A wire with seven sharp bends

A hard-walled strip of width 1 has mitred corners. Its centre line comes from infinity, turns 120° left at A, runs 2.5, turns 120° right at B, runs 3.5, turns 30° left at C, runs 1.5, turns 45° left at D, runs 1.5, turns 120° right at E, runs 2, turns 105° left at F, runs 1.5, turns 60° left at G, and goes on for ever. Bound the eigenvalues λₙ of −∇² below the continuum's edge π².

Bounds are rounded outwards (lower ones down, upper ones up). Gaps and binding energies come from the printed numbers.

A 60° sector of radius 2 fits into the outer corner at A, out to the inner corner. The first zero of J₃ is below 6.381, so λ₁ ≤ (6.381/2)² ≤ 10.18, too high to show binding.

Let the two leads start 1/4 beyond the first and last inner corners. Cut each lead off. A hard wall at the cut raises the levels. A Robin wall with the coefficient κ = √(t − ε), where t is that lead's threshold, can only lower any level that lies below the energy ε. With ε at the edge, finite elements (Lehmann–Goerisch from below, Ritz from above) bracket the count:

lead kept, in widths | Robin levels ≥ | hard levels ≤ | count | time
0 | 7.365, 7.680, 8.146, 8.857, 10.15 | 7.703, 7.796, 8.853, 9.164, 10.19 | 4 | 0.7 s
1/2 | 7.573, 7.688, 8.249, 8.943, 10.14 | 7.679, 7.696, 8.425, 9.064, 10.18 | 4 | 0.7 s
3/2 | 7.624, 7.691, 8.313, 8.991, 10.10 | 7.634, 7.694, 8.331, 9.011, 10.17 | 4 | 0.7 s

Putting ε at each level gives the lower bounds below, and trial tails that decay at the rate κ give the upper ones. Binding is the edge minus the upper bound.

n | κ | lower | upper | binding/edge | gap/binding
1 | 1.496 | 7.6279 | 7.6300 | 22.7% | 0.094%
2 | 1.475 | 7.69257 | 7.69292 | 22.1% | 0.016%
3 | 1.243 | 8.3204 | 8.3228 | 15.7% | 0.16%
4 | 0.9316 | 9.00077 | 9.00133 | 8.80% | 0.064%

So exactly four levels lie below the edge. By the same method, a lone bend has its lowest level in [9.8597, 9.8599] at 30°, [9.8208, 9.8210] at 45°, [9.7195, 9.7199] at 60°, [8.6429, 8.6454] at 105° and [7.9131, 7.9186] at 120°. So by the upper bounds λ₁ binds 1.15 times as strongly as the sharpest bend alone. The table gives the trial probabilities (uncertified).

n | AB | BC | CD | DE | EF | FG | both ends
1 | 54.4% | 22.8% | <0.1% | <0.1% | <0.1% | <0.1% | 22.8%
2 | <0.1% | <0.1% | 1.9% | 36.5% | 51.8% | 9.3% | 0.5%
3 | 39.0% | 30.5% | <0.1% | <0.1% | <0.1% | <0.1% | 30.5%
4 | <0.1% | 0.2% | 2.9% | 15.5% | 25.8% | 45.1% | 10.5%